Particular solutions in a convex hexagon

The vertices are A(1, 0), B(2, 0), C(4, 1), D(3, 2), E(1, 2) and F(0, 1), anticlockwise. Enclose the lowest eigenvalues of the continuum −∇² with hard walls.

Bounds are rounded outwards (lower ones down, upper ones up), and the relative error ε is rounded up.

In polar coordinates about a corner, with θ = 0 on the next side and continuous across the polygon, write [ν] = J_ν(1.98r) sin νθ. If ν is a multiple of 180°/angle, this vanishes on both adjacent sides. The sum u of the terms below solves −∇²u = 1.98²u exactly, and is fitted to be small on the walls. Every fit starts from an accurate finite-element estimate of the level.

corner | angle | terms | r, θ at (1.8, 1) | value there
A | 135° | 2.36[4/3] − 4.12[8/3] + 0.37[4] | 1.281, 51.3° | 0.314
B | 153.43° | 0.48[1.173] − 1.34[2.346] + 3.92[3.519] − 0.7[4.693] | 1.020, 74.7° | −0.027
C | 71.57° | 6.16[2.515] | 2.200, 45.0° | 2.242
D | 135° | 0.93[4/3] − 4.62[8/3] − 2.54[4] | 1.562, 39.8° | −1.560
E | 135° | 1.87[4/3] + 2.17[8/3] − 0.43[4] | 1.281, 83.7° | 0.494
F | 90° | −1.04[2] − 0.5[4] | 1.800, 45.0° | −0.468

side | u at its midpoint, corner by corner | proved bound on its size along the side
AB | 0.185 − 0.532 + 0.609 − 0.256 = 0.006 | 0.021
BC | −0.959 + 1.865 − 1.053 + 0.134 = −0.013 | 0.021
CD | −0.656 + 0.855 − 0.543 + 0.343 = −0.001 | 0.028
DE | −0.568 − 1.139 + 1.709 + 0.013 = 0.015 | 0.026
EF | 2.1698 + 0.9745 − 1.7301 − 1.4151 = −0.0009 | 0.014
FA | 1.3419 − 1.2536 − 1.2927 + 1.2032 = −0.0012 | 0.0055

On the disc of radius 0.95 about (1.8, 1), the angular mean of u is 0.995 J₀(1.98r), whose square integrates to 0.995²π×0.95²(J₀² + J₁²), with J₀ = 0.293 and J₁ = 0.582 at the rim. So ‖u‖ ≥ 1.09. Then ε = (wall maximum)√area/‖u‖ ≤ 0.028√5.5/1.09 ≤ 0.061, and Moler–Payne puts a level between 1.98²/(1 ± ε), in [3.69, 4.18]. It is λ₁, since finite elements prove λ₂ ≥ 7.39. Longer sums, with the wavenumber refitted, give:

terms | relative error ε | lower | upper | time
24 | 0.00056 | 3.9229 | 3.9274 | 0.2 s
32 | 3.3×10⁻⁵ | 3.92502 | 3.92529 | 0.2 s
40 | 3.5×10⁻⁶ | 3.925140 | 3.925168 | 0.3 s
48 | 1.5×10⁻⁷ | 3.9251534 | 3.9251546 | 0.4 s

With one corner left out and all 40 terms placed at the others, ε is 0.021 without B (ν = 1.173), 0.018 without E (ν = 4/3), 0.014 without A (ν = 4/3), 0.013 without D (ν = 4/3), 0.00015 without C (ν = 2.515) and 6.5×10⁻⁶ without F (ν = 2).

Higher levels are enclosed in the same way, and numbered by finite-element bounds on their neighbours.

level | the one before ≤ | the next ≥ | ε, 48 terms | enclosure
2 | 3.93 | 11.8 | 6.4×10⁻⁷ | 7.4546343 to 7.4546439
3 | 7.46 | 12.4 | 1.2×10⁻⁶ | 12.011484 to 12.011514
4 | 12.1 | 17.3 | 1.3×10⁻⁶ | 12.567679 to 12.567713